Magnetization steps of spins 1/2 on a polyhedron of 7 triangles, 6 quadrilaterals and 3 pentagons

All 16 sites have spin s = 1/2. H = Σ J Sᵢ·Sⱼ over 30 bonds:
J = 1 on the path 1–2–…–16, 1–5, 1–8, 2–10, 3–11, 4–12, 6–12, 7–13, 9–13, 11–13, 11–15, 11–16, 12–14, 12–15, 13–16, 14–16
Bound the lowest energy E(S) of each total spin. With M the total Sᶻ, which M are provably the ground state's in H − hM?

Bounds on E(S) are rounded outwards (lower ones down, upper ones up), and the largest ε is rounded up. Gaps, steps and percentages come from the printed numbers.

The polarized state has E(8) = 30×0.25 = 7.5. A magnon Σ uᵢS⁻ᵢ lowers this by ε if εuᵢ = Σⱼ J sⱼ(uᵢ − uⱼ). Here Σⱼ J sⱼ is 1.5 on {1…10}, 3 on {11,12,13} and 2 on {14,15,16}, which leads to ε(ε − 2)(ε⁴ − 7ε³ + (33/2)ε² − (59/4)ε + 4)(ε⁵ − (21/2)ε⁴ + 41ε³ − 74ε² + (487/8)ε − 571/32)² = 0. The largest ε is just under 3.9359 (2-fold). Magnons are bosons whose hard cores and SᶻSᶻ repulsion (J > 0) only raise the energy, so E(8 − k) ≥ 7.5 − 3.9359k, and ε is the saturation field.

For S = 2, split H − 0.5M into solvable pieces and their symmetry images, whose minima add up to a lower bound. S(A) sums the spins on the sites A, and a ⊗ b → c gives the sizes of two spins and of their sum. M′ is a piece's own M:
  S₁·S(2,5,8) is least at 1/2 ⊗ 3/2 → 1: −1.25
  0.5 S₃·S(2,4,11) is least at 1/2 ⊗ 3/2 → 1: 0.5×(−1.25) = −0.625 [6 images]
  0.5 S(11,12,15)² is least at spin 1/2: 0.5×0.75 = 0.375; likewise S(11,13,16)² and S(12,13,14)²
  0.5 S(14,15,16)² − 0.5M′ is least at spin 1/2: 0.5×0.75 − 0.5×(1/2) = 0.125
  0.5 S(2,11)·S(3,10) − 0.5M′ is least at 1 ⊗ 1 → 0: 0.5×(−2) − 0.5×0 = −1; likewise S(4,6)·S(5,12) and S(7,9)·S(8,13)
Bonds in several pieces get their full J: 2×0.5 = 1 on 2–3, 3–4, 3–11 (and bonds equivalent by symmetry). The pieces' fields total 0 on 1; 0.5 on 2…16. The field missing on single spins costs at most 0.5×(1/2) = 0.25. Subtract the squares' s(s+1) terms, 4.5. The sum is −1.25 − 6×0.625 + 3×0.375 + 0.125 − 3×1 − 0.25 − 4.5 = −11.5, so at M = S, E(S) ≥ −11.5 + 0.5S.

A moment bound minimizes ⟨H⟩ requiring only ⟨O†O⟩ ≥ 0 for spin polynomials O of a given degree, and that S² acts as S(S+1) in the moments used. From degree 2 it also uses two facts about a sector's lowest state: ⟨[H, Sᵢ·Sⱼ×Sₖ]⟩ = 0, and ⟨[O, [H, O]]⟩ ≥ 0 for O = Σ c Sᵢ·Sⱼ. At S = 2 the sizes are 26 (<0.1 s) and 978 (3 s) moments. Certified bounds on E(S), with the pieces retuned for each S:
S | multiplets | magnons ≥ | pieces ≥ | degree 1 ≥ | degree 2 ≥ | trial ≤
7 | 15 | 3.564 | 3.250 | −5.749 | 3.558 | 3.565
6 | 104 | −0.372 | −0.500 | −8.336 | 0.334 | 0.530
5 | 440 | −4.308 | −3.750 | −10.531 | −2.395 | −2.082
4 | 1260 | −8.244 | −6.643 | −12.347 | −4.663 | −4.157
3 | 2548 | −12.180 | −8.945 | −13.792 | −6.459 | −5.839
2 | 3640 | −16.116 | −10.438 | −14.870 | −7.775 | −7.311
1 | 3432 | −20.052 | −10.750 | −15.581 | −8.567 | −8.240
0 | 1430 | −23.988 | −10.750 | −15.869 | −8.759 | −8.390

Relative to the spectrum's width, about 7.5 + 8.39 = 15.89, the worst gaps to the trial energies are 98.2% for magnons (at S = 0), 20% for pieces (at S = 2), 59% for degree 1 (at S = 7) and 3.9% for degree 2 (at S = 3).

M = S is lowest wherever its trial energy − hS is below the lower bound − hS′ of every other spin S′. That proves these steps below saturation:
  M = 6 between h = 0.53 + 2.395 = 2.925 and 3.564 − 0.53 = 3.034
  M = 7 between h = 3.565 − 0.334 = 3.231 and 7.5 − 3.565 = 3.935
The widest of these, at 7/8 of the full M, spans 18% of the saturation field. The table leaves M = 0, 1, 2, 3, 4 and 5 undecided.